Inner projections for two electrons on a sphere

Two electrons on the surface of a sphere in ℝ³ have H = −½(∇₁² + ∇₂²) + V, with V = 5/r along the chord r, for unit radius. For a radius of 5 bohr the energy is E/25 hartree. E is the lowest level of symmetry ³Dᵉ, whose states are functions of r times x₁y₁ − x₂y₂.

Bounds are rounded outwards (lower ones down, upper ones up). Gaps come from the printed numbers.

Write the state as f(r) times the free state with orbital momenta 0 and 2. On f, H = 3 + K + V, and means ⟨…⟩ have the weight r³(4 − r²) on [0, 2]. Here Krᵏ = ¼k(k + 6) rᵏ − k(k + 2) rᵏ⁻², so Kr = −3/r + (7/4)r and Kr² = −8 + 4r². Its levels are 0, 4, 10, … ⟨Krᵏ⟩ = 0 and ⟨r⟩ = 48/35 give ⟨r⁻¹⟩ = 4/5, ⟨r²⟩ = 2, ⟨r³⟩ = 64/21, ⟨r⁴⟩ = 24/5 and ⟨r⁵⟩ = 256/33.

Schwarz's inequality gives V ≥ |g⟩⟨g|/⟨g²/V⟩ for any g. Choosing g = (K − ε)f makes this weaker repulsion solvable: it lifts as many of K's levels above ε as the quadratic form G = ⟨fg⟩ + ⟨g²/V⟩ has negative directions. Try f = 1 + (5/3)r, with Kf = −5/r + (35/12)r and 1/V = r/5:
⟨f²⟩ = ⟨1 + (10/3)r + (25/9)r²⟩ = 1 + 32/7 + 50/9 = 701/63
⟨f Kf⟩ = ⟨−5/r − 25/3 + (35/12)r + (175/36)r²⟩ = −4 − 25/3 + 4 + 175/18 = 25/18
⟨rf²⟩ = ⟨r + (10/3)r² + (25/9)r³⟩ = 48/35 + 20/3 + 1600/189 = 2228/135
⟨rf Kf⟩ = ⟨−5 − (25/3)r + (35/12)r² + (175/36)r³⟩ = −5 − 80/7 + 35/6 + 400/27 = 1595/378
⟨r(Kf)²⟩ = ⟨25/r − (175/6)r + (1225/144)r³⟩ = 20 − 40 + 700/27 = 160/27.
So G ≈ 2.57407 − 12.8148ε + 3.30074ε², negative from 0.212 to 3.670. Hence E − 3 ≥ 3.669. This f has the exact cusp, so (K + V)f = 25/3 + (35/12)r, with mean 3.694009 and variance 0.1159. Temple's bound with the free level 4 is 3.315.

At ε = 3.672, one level must be lifted:
f = 1 + 1.7r + 0.54r²
g = −5.1/r − 7.992 − 3.2674r + 0.17712r²
⟨fg⟩ ≈ ⟨−5.1/r − 16.662 − 19.6078r − 9.69314r² − 1.463292r³ + 0.0956448r⁴⟩ ≈ −71.01944
⟨g²/V⟩ ≈ ⟨5.202/r + 16.30368 + 19.43991r + 10.0839r² + 1.568963r³ − 0.2314888r⁴ + 0.006274299r⁵⟩ ≈ 71.01266.
G ≈ −0.00678 < 0, so E − 3 ≥ 3.672. Bazley's projection on 1, 2, 4, 8 and 16 of K's eigenfunctions gives 3.645, 3.6649, 3.6708, 3.67209 and 3.672296.

Building f from the first n of 1, r, r², …, with Rayleigh–Ritz in the same, encloses E − 3. Gaps are relative to V's shift of this level, about 3.67.
n | lower | upper | gap | time
2 | 3.6699 | 3.6760 | 0.17% | 9 ms
3 | 3.6723296 | 3.6723313 | 4.6×10⁻⁵% | 10 ms
4 | 3.672330780 | 3.672330792 | 3.3×10⁻⁷% | 10 ms
So 6.672330780 ≤ E ≤ 6.672330792.